Casimir inequalities for a spin-(1, ½, 1, ½) Heisenberg strip with four sites, one triangle and one hexagon per cell

Each cell n ∈ ℤ has spins aₙ, bₙ, cₙ and dₙ of lengths 1, ½, 1 and ½ (ħ = 1), and

H = Σₙ [aₙ·bₙ + aₙ·cₙ + bₙ·dₙ + cₙ·aₙ₊₁ + cₙ·bₙ₊₁ + dₙ·cₙ₊₁].

Bound the ground-state energy per cell, e, in exact rationals by adding angular momenta.

Bounds and percentage ranges are rounded outwards (lower ends down, upper ends up), but a fraction's decimal after ≈ is rounded to the nearest. The gap and percentages come from the printed bounds.

Averaged over n, let x = ⟨aₙ·bₙ⟩, y = ⟨aₙ·cₙ⟩, z = ⟨bₙ·dₙ⟩, u = ⟨cₙ·aₙ₊₁⟩, v = ⟨cₙ·bₙ₊₁⟩ and w = ⟨dₙ·cₙ₊₁⟩, so that e = x + y + z + u + v + w. A block here is two groups of spins, with one coupling inside each and one between them. The pairs in a group of total length A add up to [A(A + 1) − Σs(s + 1)]/2, and groups of lengths A ≥ B have a scalar product in [−B(A + 1), AB]. A block's lowest level is a linear inequality on the means, and a linear program combines these.

Single bonds give x ≥ −1, y ≥ −2, z ≥ −3/4, u ≥ −2, v ≥ −1 and w ≥ −1, so e ≥ −1 − 2 − 3/4 − 2 − 1 − 1 = −31/4 = −7.75.

Blocks of three spins:
- (c₁ + a₂ + b₂)² ≥ 3/4 (spin ½ or more) puts its three pairs' sum at or above (3/4 − 2×2 − 3/4)/2, so x + u + v ≥ −2 (the last optimum had −4).
- d₁·(b₁ + c₂) ≥ −½×(3/2 + 1), so z + w ≥ −5/4 (was −7/4).
Then e = (x + u + v) + y + (z + w) ≥ −2 − 2 − 5/4 = −21/4 = −5.25. An optimal point is x = −1/2, y = −2, z = −3/4, u = −1, v = −1/2, w = −1/2. Such blocks of four, five or six gain nothing in x, y, z, u, v and w alone.

Bring in the uncoupled p = ⟨bₙ·cₙ⟩, which must cancel in the end:
- With a₂ + b₂ of length ½ or 3/2, (c₁ + c₂)·(a₂ + b₂) + 2 a₂·b₂ is at least −3/2 − 2 = −7/2 or −9/2 + 1 = −7/2, so 2x + y + u + v + p ≥ −7/2.
- With a₁ + c₁ of length 0, 1 or 2, −2 b₁·(a₁ + c₁) + a₁·c₁ is at least 0 − 2 = −2, −1 − 1 = −2 or −2 + 1 = −1, so −2x + y − 2p ≥ −2.
Then e = (2/3)(2x + y + u + v + p) + (1/3)(−2x + y − 2p) + (1/3)(x + u + v) + (z + w) ≥ −7/3 − 2/3 − 2/3 − 5/4 = −59/12 ≈ −4.9167. An optimal point is x = −1/6, y = −5/3, z = −3/4, u = −4/3, v = −1/2, w = −1/2, p = 1/3.

Bring in the uncoupled q = ⟨cₙ·cₙ₊₁⟩, which must cancel in the end:
- With c₁ + b₂ + c₂ of length ½, 3/2 or 5/2, 5 a₂·(c₁ + b₂ + c₂) + 2 (c₁·b₂ + c₁·c₂ + b₂·c₂) is at least −5 − 4 = −9, −25/2 − 1 = −27/2 or −35/2 + 4 = −27/2, so 5x + 5y + 5u + 2v + 2p + 2q ≥ −27/2.
- c₂·(d₁ + a₂ + b₃) ≥ −1×(2 + 1), so y + v + w ≥ −3.
- b₂·(c₁ + d₂) ≥ −½×(3/2 + 1), so z + v ≥ −5/4.
- With c₁ + b₂ of length ½ or 3/2, −3 c₂·(c₁ + b₂) + 2 c₁·b₂ is at least −3/2 − 2 = −7/2 or −9/2 + 1 = −7/2, so 2v − 3p − 3q ≥ −7/2.
Then e = (6/35)(5x + 5y + 5u + 2v + 2p + 2q) + (1/7)(x + u + v) + (1/7)(y + v + w) + (1/7)(z + v) + (6/7)(z + w) + (4/35)(2v − 3p − 3q) ≥ −81/35 − 2/7 − 3/7 − 5/28 − 15/14 − 2/5 = −131/28 ≈ −4.6786. An optimal point is x = −3/14, y = −10/7, z = −13/28, u = −1, v = −11/14, w = −11/14, p = 13/42, q = 1/3.

All two-group blocks of up to six among seven consecutive spins (ordered a₁, b₁, c₁, d₁, a₂, …), with 24 unknowns, give e ≥ −4.5100 from 24 inequalities, a separate certificate that is not printed. The uncoupled p and q were picked with hindsight, by trying subsets of the means in this program's certificate.

From above, take products of blocks in which two groups at full length are coupled to their least total spin. The projection theorem gives the moments, and a bond between blocks has their product. Periods of 1 and 2 cells were searched.
- Single spins, repeated every cell: point a₁, d₁ up and b₁, c₁ down. Then x = −1/2, y = −1, z = −1/4, u = −1, v = 1/2 and w = −1/2, so e ≤ −11/4 = −2.75.
- Pairs, repeated every cell: couple a₁ with b₁ to total spin ½, pointing up, so that ⟨a₁·b₁⟩ = −1, ⟨aᶻ₁⟩ = 2/3 and ⟨bᶻ₁⟩ = −1/6; likewise c₂ with d₁, pointing down. Then x = −1, y = −4/9, z = −1/36, u = −4/9, v = 1/9 and w = −1, so e ≤ −101/36 ≈ −2.8056.
- Up to five spins, repeated every cell: couple d₁ + a₂ (spin 3/2) with b₂ + c₂ (spin 3/2) to a singlet, so that, for example, ⟨d₁·b₂⟩ = −5/12, ⟨d₁·c₂⟩ = −5/6 and ⟨a₂·c₂⟩ = −5/3. Then x = −5/6, y = −5/3, z = 0, u = 0, v = 0 and w = −5/6, so e ≤ −10/3 ≈ −3.3333.

Numerically, locally translation-invariant density matrices on 9 spins certify e ≥ −4.124 (1 s for the best cluster tried), and a matrix-product state of bond dimension 32 certifies e ≤ −4.025 (0.8 s). The gap between the rational bounds −4.5100 (from all two-group blocks) and −10/3 is 1.18, about 29% of |e| ≈ 4.025. By the numerical bounds, the rational lower bound's own error is 32 to 42% of that gap.

The matrix-product state has x = −0.5690, y = −1.4045, z = −0.4788, u = −1.0214, v = 0.1097, w = −0.6616, p = 0.3563 and q = 0.6580 (uncertified). Its excess over −131/28 is the sum of each inequality's slack times its multiplier:

inequality | slack | multiplier | product
5x + 5y + 5u + 2v + 2p + 2q ≥ −27/2 | 0.7735 | 6/35 | 0.1326
x + u + v ≥ −2 | 0.5193 | 1/7 | 0.0742
y + v + w ≥ −3 | 1.0436 | 1/7 | 0.1491
z + v ≥ −5/4 | 0.8809 | 1/7 | 0.1258
z + w ≥ −5/4 | 0.1096 | 6/7 | 0.0939
2v − 3p − 3q ≥ −7/2 | 0.6765 | 4/35 | 0.0773

These products, from the rounded means, add up to 0.6529.

With coupling J on the w bonds, e = x + y + z + u + v + Jw. Keep to coupled pairs. Other blocks then matter too:
- c₂·(d₁ + a₂) ≥ −1×(3/2 + 1), so y + w ≥ −5/2.

J | optimal x, y, z, u, v, w | e ≥
0 to 2 | −1/2, −2, −3/4, −1, −1/2, −1/2 | −19/4 − (1/2)J
2 to 4 | −1/2, −3/2, −1/4, −1, −1/2, −1 | −15/4 − J